Bounds on the magnetization curve of the spin-1/2 Heisenberg antiferromagnet on a modulated dice lattice, J = (1, 1/4, 1/2, 1/2)

Spins 1/2 sit on an infinite dice lattice with a periodic pattern of couplings. Its 2D cell has twelve sites (A1 to A3, B, C1 to C6, D1, D2), and C1(1,−1) is C1 shifted by (1,−1) cells. Each cell's 24 bonds form four symmetry classes:
class 1, J₁ = 1: A1–C3, A1–C4, A2–C2, A2–C6, A3–C1(1,−1), A3–C5 (making three-site paths)
class 2, J₂ = 1/4: A1–C1, A1–C5, A2–C3(1,0), A2–C4, A3–C2(0,−1), A3–C6 (making three-site paths)
class 3, J₃ = 1/2: B–C1, B–C2, B–C3(0,1), B–C4, B–C5(0,1), B–C6(−1,1) (making six-arm stars)
class 4, J₄ = 1/2: A1–D1, A1–D2(−1,0), A2–D1, A2–D2, A3–D1, A3–D2(0,−1) (making a connected net)
H = Σ J Sᵢ·Sⱼ − h Σ Sᶻᵢ counts each bond once, with ħ = 1. Bound the ground-state energy per site e at every h ≥ 0, and the field h* at which all spins become polarized.

Decimal bounds and ranges are rounded outwards (lower ends down, upper ends up). Gaps and the trial energy's size come from the rounded bounds.

Let c₁, c₂, c₃, c₄ be the mean of ⟨S·S⟩ over each class, and m that of ⟨Sᶻ⟩, which by site letter is m = (1/4)m(A) + (1/12)m(B) + (1/2)m(C) + (1/6)m(D). Then e = (1/2)c₁ + (1/8)c₂ + (1/4)c₃ + (1/4)c₄ − hm. A piece with total spin T has Tᶻ ≤ T, so any rising line under its levels, plotted against T, is an operator inequality in Tᶻ. Averaged over the piece's symmetry copies, it holds for these means in any state. S₁, S₂, … are a piece's spins as listed, and a sum of spins shares its letter with its quantum number.

The bond A1–C3 has levels −3/4, 1/4 at T = 0, 1, so c₁ ≥ max[−3/4, m(A) + m(C) − 3/4].
The bond A1–C1 likewise gives c₂ ≥ max[−3/4, m(A) + m(C) − 3/4].
The bond B–C1 likewise gives c₃ ≥ max[−3/4, m(B) + m(C) − 3/4].
The bond A1–D1 likewise gives c₄ ≥ max[−3/4, m(A) + m(D) − 3/4].
(a) On the three-arm star {A1, C3, C4, D1}, K = S₂+S₃+S₄ and T = S₁+K give S₁·K = (1/2)T(T+1) − (1/2)K(K+1) − 3/8. Its lowest level for each T is −3/4, −5/4, 3/4 at T = 0, 1, 2, and Tᶻ averages to m(A) + 2m(C) + m(D). So
  2c₁ + c₄ ≥ max[−5/4, 2m(A) + 4m(C) + 2m(D) − 13/4].
(b) On the six-arm star {B, C1, C2, C4, C3(0,1), C5(0,1), C6(−1,1)}, K = S₂+…+S₇ and T = S₁+K give S₁·K = (1/2)T(T+1) − (1/2)K(K+1) − 3/8. Its lowest level for each T is −1, −3/2, −2, 3/2 at T = 1/2, 3/2, 5/2, 7/2, and Tᶻ averages to m(B) + 6m(C). So
  6c₃ ≥ max[−2, (7/2)m(B) + 21m(C) − 43/4].
(c) The six-arm star {A1, C1, C3, C4, C5, D1, D2(−1,0)} has the levels of (b), and Tᶻ averages to m(A) + 4m(C) + 2m(D). So
  2c₁ + 2c₂ + 2c₄ ≥ max[−2, (7/2)m(A) + 14m(C) + 7m(D) − 43/4].

Minimizing e under these, with c₁ ≤ 1/4, c₂ ≤ 1/4, c₃ ≤ 1/4, c₄ ≤ 1/4, |m(A)| ≤ 1/2, |m(B)| ≤ 1/2, |m(C)| ≤ 1/2 and |m(D)| ≤ 1/2, gives a broken line:
h | optimal c₁, c₂, c₃, c₄ | optimal m(A), m(B), m(C), m(D) | e ≥
0 to 1/2 | −3/4, −1/2, −1/3, 1/4 | −5/12, 0, 5/12, 1/2 | −11/24 − (3/16)h
1/2 to 3/2 | −2/3, −5/12, −1/3, 1/12 | −1/3, 0, 5/12, 1/2 | −43/96 − (5/24)h
3/2 to 27/10 | −13/48, −13/48, −1/3, −11/24 | 1/16, 0, 5/12, 11/48 | −47/128 − (151/576)h
27/10 to 11/4 | 0, 0, −1/3, 1/12 | 1/3, 0, 5/12, 1/2 | −1/16 − (3/8)h
above 11/4 | 1/4, 1/4, 1/4, 1/4 | 1/2, 1/2, 1/2, 1/2 | 9/32 − (1/2)h
As e is concave in h, and its slope is at least −1/2, only the corners need proof, each by a positive combination of the inequalities:
  h = 0: e = (1/8)c₁ + (1/8)(2c₁ + c₄) + (1/4)c₃ + (1/8)(c₁ + c₂ + c₄) ≥ −3/32 − 5/32 − 1/12 − 1/8 = −11/24
  h = 1/2: e = (1/12)(−m(D)) + (1/8)(c₁ − m(A) − m(C)) + (1/40)(c₃ − m(B) − m(C)) + (1/8)(2c₁ + c₄) + (11/56)c₃ + (1/420)(12c₃ − 7m(B) − 42m(C)) + (1/8)(c₁ + c₂ + c₄) ≥ −1/24 − 3/32 − 3/160 − 5/32 − 11/168 − 43/840 − 1/8 = −53/96
  h = 3/2: e = (1/8)(c₁ − m(A) − m(C)) + (1/8)(c₃ − m(B) − m(C)) + (1/8)(2c₁ + c₄ − 2m(A) − 4m(C) − 2m(D)) + (1/8)c₃ + (1/8)(c₁ + c₂ + c₄) ≥ −3/32 − 3/32 − 13/32 − 1/24 − 1/8 = −73/96
  h = 27/10: e = (1/10)(c₁ − m(A) − m(C)) + (1/8)(c₂ − m(A) − m(C)) + (41/200)(c₃ − m(B) − m(C)) + (1/20)(c₄ − m(A) − m(D)) + (1/5)(2c₁ + c₄ − 2m(A) − 4m(C) − 2m(D)) + (3/280)c₃ + (1/350)(12c₃ − 7m(B) − 42m(C)) ≥ −3/40 − 3/32 − 123/800 − 3/80 − 13/20 − 1/280 − 43/700 = −43/40
  h = 11/4: e = (1/48)(−m(D)) + (1/8)(c₁ − m(A) − m(C)) + (1/8)(c₂ − m(A) − m(C)) + (1/5)(c₃ − m(B) − m(C)) + (1/16)(c₄ − m(A) − m(D)) + (3/16)(2c₁ + c₄ − 2m(A) − 4m(C) − 2m(D)) + (1/240)(12c₃ − 7m(B) − 42m(C)) ≥ −1/96 − 3/32 − 3/32 − 3/20 − 3/64 − 39/64 − 43/480 = −35/32

Trial states give upper bounds. In the cone state the spins have azimuth 0° at A1, 0° at A2, 0° at A3, 0° at B, 180° at C1, 180° at C2, 180° at C3, 180° at C4, 180° at C5, 180° at C6, 180° at D1, 180° at D2 in every cell, and one polar angle θ. So e ≤ −(9/32) sin²θ + (9/32) cos²θ − (1/2)h cos θ, which is least at cos θ = (4/9)h, up to 1.
State 1 has all spins up: c₁ = 1/4, c₂ = 1/4, c₃ = 1/4, c₄ = 1/4 and m = 1/2, so e ≤ 9/32 − (1/2)h.

The pieces are added one at a time below. Gaps are relative to 0.281, the size of the trial energy at h = 0. The last column is what the inequalities allow once e is at most the trial energy, before that is rounded.
h | e ≥ from bonds | with (a) | with (b) | with (c) | e ≤ | gap | m over its saturated value
0 | −0.844 | −0.594 | −0.490 | −0.459 | −0.281 (cone) | 63% | ≤ 0.59
0.5 | −0.928 | −0.678 | −0.584 | −0.553 | −0.309 (cone) | 87% | ≤ 0.70
1 | −1.011 | −0.761 | −0.688 | −0.657 | −0.392 (cone) | 94% | ≤ 0.81
1.5 | −1.094 | −0.844 | −0.792 | −0.761 | −0.531 (cone) | 82% | 0.09 to 0.90
2 | −1.178 | −0.948 | −0.910 | −0.892 | −0.725 (cone) | 59% | 0.26 to 0.99
2.5 | −1.261 | −1.053 | −1.028 | −1.023 | −0.968 (state 1) | 20% | 0.41 to 1.00

Above h = 11/4 the lower bound equals the polarized state's energy, so h* ≤ 11/4. The cone is lower than that state up to h = 9/4. Small tilts εu, with u = 4, 4, 4, 3, −2, −2, −2, −2, −2, −2, −2, −2 on A1, A2, A3, B, C1, C2, C3, C4, C5, C6, D1, D2, do better. As Σ(uᵢ − uⱼ)² is 216, 216, 150 and 216 by class, they change a cell's energy by ε²/2 times hΣSᵢuᵢ² − ΣJSᵢSⱼ(uᵢ − uⱼ)² = (89/2)h − 453/4, which is negative for h < 453/178. So 2.544 ≤ h* ≤ 2.750.